Temple and Schur bounds for Cu₅ as a ring of 5 with second-neighbour bonds

All 5 sites are Cu²⁺ (s = 1/2). H = Σ J Sᵢ·Sⱼ over 10 bonds (model values, cm⁻¹):
J = 40 on 1–2, 1–5, 2–3, 4–5
J = 30 on 1–3, 1–4, 2–4, 2–5, 3–4, 3–5
Bound E(S), the lowest energy of total spin S, and find the ground state's spin.

Bounds are rounded outwards (lower ones down, upper ones up), and the squared elements w and the terms of Schur's sum are rounded up. Errors and differences come from the printed numbers.

With S(…) summing spins, H is H₀ = 30 S₁·S₄ + 40 S(1,4)·S₅ + 40 S₂·S₃ + 30 S(1,4,5)·S(2,3) plus V = 10 S₁·S₂. If S(1,4), S(1,4,5) and S(2,3) have spins a, b and c, H₀ has Kambe's levels ε = −5 a(a+1) + 5 b(b+1) + 5 c(c+1) + 15 S(S+1) − 67.5. Also 10 S₁·S₂ ≥ −10×(1/2)×(1/2 + 1) = −7.5.

By Weyl, a sector's nth level is at least its nth ε − 7.5; ρ is this bound for n = 2. Its first Kambe state has ⟨H⟩ = η ≥ E, where each bond of V adds J × projection factors × the dot product of the groups it joins. V's squared elements w to other states follow from 6j symbols, and only nonzero ones are listed. Temple gives E ≥ η − Σw/(ρ − η) if η < ρ. The Schur complement gives E ≥ L if L < ρ and Σ w/(ε − 7.5 − L) ≤ η − L.

S = 1/2, 5 multiplets: (a, b, c) = (1, 1/2, 0) at ε = −62.5, (0, 1/2, 0) at −52.5, (1, 1/2, 1) at −52.5, (0, 1/2, 1) at −42.5, …
  η = −62.5 + 0 = −62.5, and ρ = −60.
  To (1, 1/2, 1) at −52.5: w = 10²×1/12 < 8.334
  To (0, 1/2, 1) at −42.5: w = 10²×1/16 = 6.25
  To (1, 3/2, 1) at −37.5: w = 10²×1/24 < 4.167
  Temple: E ≥ −62.5 − 18.751/2.5 ≥ −70.01.
  Schur: L = −64.85 works, as 8.334/4.85 + 6.25/14.85 + 4.167/19.85 ≤ 1.719 + 0.421 + 0.21 = 2.35 ≤ 2.35.

S = 3/2, 4 multiplets: (a, b, c) = (1, 1/2, 1) at ε = −7.5, (1, 3/2, 0) at −2.5, (0, 1/2, 1) at 2.5, (1, 3/2, 1) at 7.5.
  η = −7.5 + 10×(2/3)×(1/2)×(1/2) = −35/6, between −5.834 and −5.833, and ρ = −10.
  To (1, 3/2, 0) at −2.5: w = 10²×1/48 < 2.084
  To (0, 1/2, 1) at 2.5: w = 10²×1/48 < 2.084
  To (1, 3/2, 1) at 7.5: w = 10²×5/144 < 3.473
  Temple fails, as η ≥ ρ.
  Schur: L = −10.53 works, as 2.084/0.53 + 2.084/5.53 + 3.473/10.53 ≤ 3.933 + 0.377 + 0.33 = 4.64 ≤ 4.696.

Diagonalization certifies −64.279 ≤ E(1/2) ≤ −64.278. Errors from that upper end, relative to η − E ≈ −62.5 + 64.278 = 1.778, with Schur and Ritz keeping the lowest Kambe states exactly:
  Weyl: ≥ −70 (322%)
  Temple: ≥ −70.01 (322%)
  1 state: ≥ −64.85 (32%), ≤ −62.5 (100%)
  3 states: ≥ −64.52 (14%), ≤ −63.64 (36%)
  4 states: ≥ −64.298 (1.1%), ≤ −64.183 (5.3%)
Second-order perturbation theory, −62.5 − 8.334/10 − 6.25/20 − 4.167/25 ≈ −63.81, is too high by 26% of η − E.

For other spins Weyl gives E(5/2) ≥ 75 from (1, 3/2, 1). So S = 1/2 is lowest, by between −10.53 + 64.278 = 53.748 and −5.833 + 64.279 = 58.446 cm⁻¹.